Free energy of the Ising antiferromagnet in a field on the square lattice

The infinite square lattice has a site at each integer (x,y). Bonds join sites that differ by (1,0) or (0,1). Each site has a spin + or −, and δᵢⱼ is 1 for equal spins and 0 otherwise, while uᵢ is 1 for + and 0 for −. The Boltzmann weight has a factor (1/2)^δᵢⱼ for each bond and 5^uᵢ for each site. Up to a shift of the energy's zero, that is H = −ΣJσᵢσⱼ − hΣσᵢ with βJ = −0.347 and βh = 0.805. Bound κ = lim Z^(1/N), where Z sums these weights on a rectangle of N sites with free boundaries. The free energy per site is −kT ln κ.

Bounds are rounded outwards (lower ones down, upper ones up). Gaps and percentages come from the printed numbers.

Let λₙ and μₙ be the growth factors of Z per row on an open strip and on a cylinder, with rows of n sites. Building Z column by column instead uses a matrix S that is symmetric, because the weights are mirror symmetric. Rayleigh's principle for S, with half of a strip as trial vector, gives κ^(n−m) ≥ λₙ/λₘ for odd m < n, and tr Sⁿ gives κⁿ ≤ μₙ for even n (Calkin–Wilf).

Each growth factor is the top eigenvalue of a transfer matrix T. Rows equivalent under spatial symmetry form one class. Entry (i, j) sums the weights of all rows of class j that can follow one of class i.

Strip of 1, on +, −: 2T = [5 2; 10 1], so λ₁ = (3 + 2√6)/2 ≈ 3.9495.
Strip of 2, on ++, +−, −−: 8T = [25 40 4; 50 50 2; 100 40 1] has the characteristic factor x³ − 76x² − 1155x + 6750, so λ₂ ≈ 11.028.
Cylinder of 2, joined both ways round, on ++, +−, −−: 16T = [25 80 4; 50 100 2; 100 80 1] maps (20, 27, 30) to (2780, 3760, 4190), so 2780/20 ≤ 16μ₂ ≤ 4190/30. Numerically, μ₂ ≈ 8.7002.
Strip of 3, on +++, ++−, +−+, +−−, −+−, −−−: 32T = [125 200 200 80 80 8; 250 250 400 100 40 4; 250 400 100 40 160 4; 500 500 200 50 80 2; 500 200 800 80 20 2; 1000 400 400 40 40 1] maps (19, 27, 26, 33, 39, 43) to (19079, 26932, 25882, 33056, 39206, 43123), so 25882/26 ≤ 32λ₃ ≤ 39206/39. Numerically, λ₃ ≈ 31.237.
Cylinder of 3, on +++, ++−, +−−, −−−: 64T = [125 600 240 8; 250 900 240 4; 500 1200 180 2; 1000 1200 120 1] maps (18, 25, 32, 37) to (25226, 34828, 44834, 51877), so 34828/25 ≤ 64μ₃ ≤ 51877/37. Numerically, μ₃ ≈ 21.813.
Strip of 4, on ++++, +++−, ++−+, ++−−, +−+−, +−−+, +−−−, −++−, −+−−, −−−−: 128T = [625 1000 2000 400 1600 400 160 400 320 16; 1250 1250 4000 500 2000 800 200 200 160 8; 1250 2000 2500 500 2000 200 80 800 400 8; 2500 2500 5000 850 1600 400 100 400 200 4; 2500 2500 5000 400 3400 400 100 400 200 4; 2500 4000 2000 400 1600 100 40 1600 320 4; 5000 5000 4000 500 2000 200 50 800 160 2; 2500 1000 8000 400 1600 1600 160 100 80 4; 5000 2000 10000 500 2000 800 80 200 100 2; 10000 4000 8000 400 1600 400 40 400 80 1] maps (19, 27, 26, 33, 38, 32, 42, 37, 48, 54) to (215419, 303512, 294242, 375466, 429016, 361156, 472388, 422176, 542768, 613174), so 303512/27 ≤ 128λ₄ ≤ 422176/37. Numerically, λ₄ ≈ 88.329.
Cylinder of 4, on ++++, +++−, ++−−, +−+−, +−−−, −−−−: 256T = [625 4000 1600 3200 640 16; 1250 6500 2000 4000 560 8; 2500 10000 2500 3200 400 4; 2500 10000 1600 6800 400 4; 5000 14000 2000 4000 260 2; 10000 16000 1600 3200 160 1] maps (17, 23, 28, 34, 37, 42) to (280577, 383806, 466268, 563468, 608704, 697562), so 608704/37 ≤ 256μ₄ ≤ 383806/23. Numerically, μ₄ ≈ 64.920.

Each eigenvalue lies between a Rayleigh quotient and the largest ratio (Tv)ᵢ/vᵢ of a positive vector (Collatz–Wielandt), and what follows uses those enclosures unrounded, or the exact values. The table skips some odd n, takes the best m, and gives the least gap so far in ln κ over the estimated entropy, Δ ≈ 0.547 per site.
n | m | κ ≥ | κ ≤ | gap/Δ | time
2 | 1 | 2.7922 | 2.9497 | 10% | <0.01 s
3 | 1 | 2.8123 | – | 8.7% | <0.01 s
4 | 3 | 2.8276 | 2.8386 | 0.71% | <0.01 s
5 | 3 | 2.8281 | – | 0.68% | <0.01 s
6 | 5 | 2.8284 | 2.8299 | 0.097% | <0.01 s
8 | 7 | 2.82846 | 2.82870 | 0.016% | <0.01 s
10 | 9 | 2.828462 | 2.828508 | 0.0030% | <0.01 s
12 | 11 | 2.8284628 | 2.8284718 | 0.00058% | 0.03 s
14 | 13 | 2.8284628 | 2.8284648 | 0.00013% | 0.1 s
16 | 15 | 2.82846283 | 2.82846325 | 2.7×10⁻⁵% | 0.5 s

Parity matters here: λ₃/λ₂ = 2.8325 exceeds κ and μ₃^(1/3) = 2.794 is below κ. In ln κ, the row n = 4 lies 0.056% of Δ below the best lower bound and 0.65% above the best upper one, whereas the naive λ₄^(1/4) = 3.066 lies 15% above the upper.

Altogether 1.03973339 ≤ ln κ ≤ 1.03973355. Averaging each interaction independently, like Pauling, gives κ ≈ 6 × (23/36)² = 2.4491, whose logarithm lies 26% of Δ below the lower bound.